Free energy of a mixed-spin Heisenberg cluster of seven sites

Quantum spins a, e of size 2 and b, c, d, f, g of size 1/2 have H = ΣJ S·S′ = a·b + a·d + a·f + a·g + b·e + c·e + e·f + e·g − 2 (b·f + c·d). With ħ and Boltzmann's constant 1, bound F = −T ln Z at T = 1.

Bounds are rounded outwards (lower ones down, upper ones up), and the gaps between them come from the printed numbers.

There are 5² × 2⁵ = 800 states. With X = S(S + 1) = 6 and 3/4, the means mₙ of Hⁿ over them are m₁ = 0, m₂ = ΣJ²XX′/3 = (8×(3/4)×6 + 2×4×(3/4)²)/3 = 27/2 and, with two triangles, abf and bef, m₃ = (2/3)ΣΠ(JX) − ΣJ³XX′/6 = (2/3)(−2×27/4) − 27/6 = −27/2. Exact integer traces give the next ones as 522, −3339/2, 31869, −1480227/8.

Adding angular momenta, b·(a + e) ≥ −5/2, a·d ≥ −3/2, f·(a + e) ≥ −5/2, g·(a + e) ≥ −5/2, −2 b·f ≥ −1/2, −2 c·d ≥ −1/2 and c·e ≥ −3/2, so H ≥ −23/2. Likewise a·(b + d + f + g) ≤ 4, e·(b + c + f + g) ≤ 4, −2 b·f ≤ 3/2 and −2 c·d ≤ 3/2, so H ≤ 11.

Z/800 is the mean over the spectrum of φ(x) = exp(−x), whose derivatives alternate in sign. A Gauss, Radau or Lobatto rule replaces the spectrum by a few weighted nodes with the same first K moments. It fixes none, one or both of those two ends as nodes, and the others are the roots of an orthogonal polynomial. By Hermite's remainder it overestimates Z if it has a node at −23/2, and otherwise underestimates it.
K = 2: Radau gives (54/583) φ(−23/2) + (529/583) φ(27/23) ≈ 9143 + 0.3, so F ≥ −15.806.
   Radau gives (242/269) φ(−27/22) + (27/269) φ(11) ≈ 3.0695 + 2×10⁻⁶, so F ≤ −7.806.
K = 3: Lobatto gives 0.05443 φ(−23/2) + 0.8935 φ(27/452) + 0.05205 φ(11) ≈ 5373 + 1 + 9×10⁻⁷, so F ≥ −15.274.
   Gauss, from the roots of 2x² + 2x − 27, gives 0.4326 φ((−1 − √55)/2) + 0.5674 φ((−1 + √55)/2) ≈ 29.08 + 0.02, so F ≤ −10.055.
K = 4: Radau, from the roots of 2574x² − 4096x − 26919, gives 0.021714 φ(−23/2) + 0.5685 φ(−2.535) + 0.4098 φ(4.126) ≈ 2144 + 7 + 0.007, so F ≥ −14.359.
   Radau, from the roots of 711x² + 2306x − 7641, gives 0.301425 φ(−5.27907) + 0.6797 φ(2.036) + 0.01887 φ(11) ≈ 59.136 + 0.089 + 3×10⁻⁷, so F ≤ −10.765.
K = 5: Lobatto, from the roots of 14087x² + 4378x − 148923, gives 0.015623 φ(−23/2) + 0.45264 φ(−3.411) + 0.52222 φ(3.100) + 0.0095143 φ(11) ≈ 1542 + 14 + 0.02 + 2×10⁻⁷, so F ≥ −14.035.
   Gauss, from the roots of 435x³ + 1287x² − 15533x − 11502, gives 0.12023 φ(−7.3352) + 0.61994 φ(−0.7088) + 0.25983 φ(5.085) ≈ 184.4 + 1.3 + 0.002, so F ≤ −11.908.
K = 6: Radau, from the roots of x³ − 0.8549x² − 29.64x + 13.44, gives 0.0090654 φ(−23/2) + 0.2273 φ(−5.263) + 0.58027 φ(0.4507) + 0.18335 φ(5.667) ≈ 894.9 + 43.9 + 0.4 + 0.0006, so F ≥ −13.530.
   Radau, from the roots of x³ + 5.43210x² − 27.6858x − 53.0234, gives 0.082635 φ(−8.0525) + 0.5567 φ(−1.571) + 0.3565 φ(4.191) + 0.004176 φ(11) ≈ 259.6 + 2.7 + 0.005 + 7×10⁻⁸, so F ≤ −12.254.

Twenty traces took 0.2 s. Gaps are relative to −T ln 800 − F, which is 6.36 at the last row's midpoint, and some odd K are skipped.
K | F ≥ | F ≤ | gap
6 | −13.530 | −12.254 | 20%
7 | −13.372 | −12.720 | 10%
8 | −13.169 | −12.842 | 5.1%
9 | −13.121 | −12.981 | 2.2%
10 | −13.068 | −13.009 | 0.93%
12 | −13.0464 | −13.0390 | 0.12%
14 | −13.04357 | −13.04286 | 0.011%
16 | −13.043272 | −13.043223 | 0.00077%
18 | −13.0432448 | −13.0432423 | 3.9×10⁻⁵%
For the lower bound at K = 6, the bond-by-bond floor −13 gives −14.165, and the floor −11.22 from a certified diagonalization gives −13.422.

The susceptibility has χT = tr M²e^(−H/T)/Z, with M = ΣSᶻ. The same rules bound that trace, on the spectrum weighted by M², and it is divided by the opposite bound on Z. The mean of M² over all states is ΣX/3 = 21/4, that of M²H is (2/9)ΣJXX′ = 15/2, and higher powers of H give 627/8, 1665/8, 5527/2, 52837/8. With K = 12:
T | F ≥ | F ≤ | χT ≥ | χT ≤
4 | −28.543 | −28.542 | 3.646 | 3.647
2 | −17.025 | −17.024 | 2.597 | 2.598
1 | −13.047 | −13.039 | 1.65 | 1.69
1/2 | −12.00 | −11.87 | 0.91 | 1.79
1/4 | −11.73 | −11.38 | 0.18 | 5.43